Replacing the long-range repulsion in bicyclo[3.1.0]hexatriene by a short-range lower bound

The molecule is C₆H₄, with the SMILES C1=CC2=CC2=C1. Its six carbons, numbered in that order, have one π orbital each, and the seven bonds are 1–2–3–4–5–6, 1–6 and 3–5. The Hamiltonian is H = −Σ tᵢⱼhᵢⱼ + U Σ nᵢ↑nᵢ↓ + Σ Vᵢⱼ(nᵢ − 1)(nⱼ − 1), where hᵢⱼ = Σσ (c†ᵢσ cⱼσ + h.c.) hops along a bond. The hopping tᵢⱼ is 2.2 eV on 3–5, and 2.4 eV on the other bonds, with U = 11.26 eV. The geometry is idealized as flat, with bonds of 1.4 Å and regular rings. The last sum has each pair of atoms once. At r Å apart, Vᵢⱼ is Ohno's form U/√(1 + (Ur/14.4)²) rounded to 0.01 eV, which at the shortest distances gives 7.59 eV at 1.40 Å, 5.54 eV at 2.265 Å and 4.70 eV at 2.785 Å.

E₀ is the lowest energy of this finite Pariser–Parr–Pople model with six π electrons. How much of the repulsion can a short-range model keep, while staying below it as an operator?

Bounds are rounded outwards (lower ones down, upper ones up), and the uniform repulsion W is rounded down. Errors come from the printed numbers.

Up to one-body terms the repulsion is ½Σᵢⱼ Vᵢⱼnᵢnⱼ, with Vᵢᵢ = U. Its rows for inequivalent atoms are:
atom 1: 11.26, 7.59, 5.54, 4.00, 5.54, 7.59
atom 2: 7.59, 11.26, 7.59, 4.70, 5.54, 5.54
atom 3: 5.54, 7.59, 11.26, 7.59, 7.59, 5.54
atom 4: 4.00, 4.70, 7.59, 11.26, 7.59, 4.70

Put xᵢ = nᵢ − ρᵢ, with ρ = (0.96, 1.13, 0.96, 0.86, 0.96, 1.13) rounded from the symmetry-averaged density of H's numerical ground state, so that Σxᵢ = 0; all eigenvalues below are on such neutral vectors. If V − W is positive semidefinite on them, dropping ½x·(V − W)x can only lower the energy. This is Onsager's argument, and it leaves the repulsion W and a one-body potential. The simpler model's ground state, tried in the full H, also gives an upper bound. A uniform on-site W can be as large as V's least eigenvalue, 2.196 eV, whose charge pattern is (0.52, −0.46, 0.34, −0.28, 0.34, −0.46). With W = 2.19 eV, the dropped term's mean in H's numerical ground state is spread over V's eigenvectors as follows.

eigenvalue v | ⟨x²⟩ along it | ½(v − 2.19)⟨x²⟩
2.196 | 0.8395 | 0.003
2.403 | 0.5693 | 0.061
3.597 | 0.5352 | 0.377
6.987 | 0.2606 | 0.625
9.706 | 0.2169 | 0.815

A small semidefinite program then chooses, for each of two ranges, a W that is positive semidefinite on neutral vectors and makes that mean nearly least, and V − W ⪰ 0 is checked exactly after rounding. The table has one entry of each symmetry class where some W isn't 0.

atom or pair | V | W on-site | W up to one bond
1 | 11.26 | 2.18 | 5.06
2 | 11.26 | 1.79 | 5.71
3 | 11.26 | 2.59 | 5.71
4 | 11.26 | 2.55 | 6.71
1–2 | 7.59 | 0 | 2.07
2–3 | 7.59 | 0 | 2.05
3–4 | 7.59 | 0 | 2.91
3–5 | 7.59 | 0 | 2.05

Each interacting model's energy is certified by Cholesky factorization in every spin sector, in about 0.01 s. The best determinant found gives −13.802 eV, which is 0.703 eV above the last row's upper bound. Errors are measured from that bound, as shares of this correlation energy.

W | largest eigenvalue of V − W | dropped term's mean in H's state | Σ⟨nᵢ↑nᵢ↓⟩ in the simpler model | E₀ ≥ | E₀ ≤ | lower bound's error
none (Hartree) | 9.71 | 4.531 | 1.51 | −19.698 | −13.739 | 739%
uniform on-site | 7.52 | 1.881 | 1.34 | −16.627 | −14.198 | 302%
on-site | 7.40 | 1.805 | 1.33 | −16.551 | −14.198 | 291%
up to one bond | 1.38 | 0.315 | 1.27 | −14.834 | −14.490 | 47%
all of V | 0.00 | 0.000 | 1.24 | −14.506 | −14.505 | –

Cutting V off in the fluctuations x, while keeping the one-body potential, isn't safe. Taking U alone or U and the bonds' Vᵢⱼ as W leaves least eigenvalues of −9.06 and −10.95 eV in V − W, and gives energies of about −7.994 and −15.666 eV, the first of which is above E₀.